Replacing the long-range repulsion in a C₁₂H₁₂ non-Kekulé diradical with one square by a short-range lower bound

The molecule is C₁₂H₁₂, with the SMILES [CH2]C=C1C(=CC=C)C=C1C([CH2])=C. Its 12 carbons, numbered in that order, have one π orbital each, and the 12 bonds are 1–2–…–7, 8–9–10–11, 3–9, 4–8 and 10–12. The Hamiltonian is H = −t Σ hᵢⱼ + U Σ nᵢ↑nᵢ↓ + Σ Vᵢⱼ(nᵢ − 1)(nⱼ − 1), where hᵢⱼ = Σσ (c†ᵢσ cⱼσ + h.c.) hops along a bond. Here t = 2.4 eV and U = 8 eV. The geometry is idealized as flat, with bonds of 1.4 Å, regular rings, radial bonds from the rings and 120° angles in the chains; 1–2–3–9, 3–4–5–6, 4–5–6–7 and 3–9–10–11 are trans. The last sum has each pair of atoms once. At r Å apart, Vᵢⱼ is the screened form U/(2√(1 + 0.6117r²)) rounded to 0.01 eV, which at the shortest distances gives 2.70 eV at 1.40 Å, 2.17 eV at 1.98 Å and 1.87 eV at 2.42 Å.

E₀ is the lowest energy of this finite Pariser–Parr–Pople model with 12 π electrons. How much of the repulsion can a short-range model keep, while staying below it as an operator?

Bounds are rounded outwards (lower ones down, upper ones up), and the uniform repulsion W is rounded down. Errors come from the printed numbers.

Up to one-body terms the repulsion is ½Σᵢⱼ Vᵢⱼnᵢnⱼ, with Vᵢᵢ = U. Some of its rows are:
atom 1: 8.00, 2.70, 1.87, 1.53, 1.44, 1.05, 0.92, 1.15, 1.28, 1.04, 0.82, 1.05
atom 2: 2.70, 8.00, 2.70, 1.77, 1.42, 1.04, 0.87, 1.42, 1.77, 1.42, 1.04, 1.44
atom 3: 1.87, 2.70, 8.00, 2.70, 1.77, 1.28, 0.99, 2.17, 2.70, 1.77, 1.28, 1.53
atom 4: 1.53, 1.77, 2.70, 8.00, 2.70, 1.87, 1.31, 2.70, 2.17, 1.42, 1.15, 1.15
atom 5: 1.44, 1.42, 1.77, 2.70, 8.00, 2.70, 1.87, 1.77, 1.42, 1.03, 0.89, 0.89
atom 6: 1.05, 1.04, 1.28, 1.87, 2.70, 8.00, 2.70, 1.53, 1.15, 0.89, 0.81, 0.76

Put xᵢ = nᵢ − 1, so that Σxᵢ = 0; all eigenvalues below are on such neutral vectors. If V − W is positive semidefinite on them, dropping ½x·(V − W)x can only lower the energy. This is Onsager's argument, and it leaves the repulsion W and a one-body potential. The simpler model's ground state, tried in the full H, also gives an upper bound. A uniform on-site W can be as large as V's least eigenvalue, 4.560 eV, whose charge pattern is (0.07, −0.23, 0.49, −0.44, 0.20, −0.10, 0.02, 0.33, −0.48, 0.32, −0.11, −0.09). With W = 4.56 eV, the dropped term's mean in H's numerical ground state is spread over V's eigenvectors as follows.

eigenvalue v | ⟨x²⟩ along it | ½(v − 4.56)⟨x²⟩
4.560 | 0.5207 | 0.000
4.791 | 0.4936 | 0.057
4.897 | 0.4907 | 0.083
5.145 | 0.4551 | 0.133
5.352 | 0.4053 | 0.160
5.663 | 0.2981 | 0.164
6.152 | 0.2183 | 0.174
6.165 | 0.2371 | 0.190
8.047 | 0.1347 | 0.235
8.999 | 0.0607 | 0.135
10.930 | 0.0534 | 0.170

A small semidefinite program then chooses, for each of three ranges, a W that is positive semidefinite on neutral vectors and makes that mean nearly least, and V − W ⪰ 0 is checked exactly after rounding. The longest-ranged W is not shown. The table has each entry where some W isn't 0.

atom or pair | V | W on-site | W up to one bond
1 | 8.00 | 5.53 | 6.32
2 | 8.00 | 4.61 | 6.11
3 | 8.00 | 4.47 | 5.14
4 | 8.00 | 4.22 | 5.30
5 | 8.00 | 5.17 | 5.50
6 | 8.00 | 4.15 | 5.51
7 | 8.00 | 5.95 | 6.31
8 | 8.00 | 4.72 | 5.65
9 | 8.00 | 4.61 | 5.30
10 | 8.00 | 4.00 | 5.59
11 | 8.00 | 5.91 | 5.90
12 | 8.00 | 6.03 | 5.85
1–2 | 2.70 | 0 | 1.06
2–3 | 2.70 | 0 | 0.52
3–4 | 2.70 | 0 | 0.25
3–9 | 2.70 | 0 | 0.29
4–5 | 2.70 | 0 | 0.50
4–8 | 2.70 | 0 | 0.41
5–6 | 2.70 | 0 | 0.30
6–7 | 2.70 | 0 | 0.75
8–9 | 2.70 | 0 | 0.39
9–10 | 2.70 | 0 | 0.47
10–11 | 2.70 | 0 | 0.58
10–12 | 2.70 | 0 | 0.57

Each interacting model's energy is certified by Barta's inequality in Lieb's cone of spin-reflection-positive states, in about 16 s. The best determinant found, which breaks spin symmetry with |n↑ − n↓| up to 0.76, gives −19.488 eV, which is 1.794 eV above the last row's upper bound. Errors are measured from that bound, as shares of this correlation energy.

W | largest eigenvalue of V − W | dropped term's mean in H's state | Σ⟨nᵢ↑nᵢ↓⟩ in the simpler model | E₀ ≥ | E₀ ≤ | lower bound's error
none (Hartree) | 10.93 | 9.180 | degenerate | −33.519 | – | 682%
uniform on-site | 6.37 | 1.501 | 1.87 | −22.916 | −21.133 | 91%
on-site | 6.01 | 1.059 | 1.80 | −22.429 | −21.184 | 64%
up to one bond | 4.37 | 0.473 | 1.74 | −21.779 | −21.257 | 28%
up to two bonds | 2.30 | 0.269 | 1.72 | −21.559 | −21.276 | 15%
all of V | 0.00 | 0.000 | 1.68 | −21.283 | −21.282 | –

Cutting V off in the fluctuations x, while keeping the one-body potential, isn't safe. Taking U alone or U and the bonds' Vᵢⱼ as W leaves least eigenvalues of −3.44 and −3.83 eV in V − W, and gives energies of about −17.511 and −21.046 eV, both above E₀.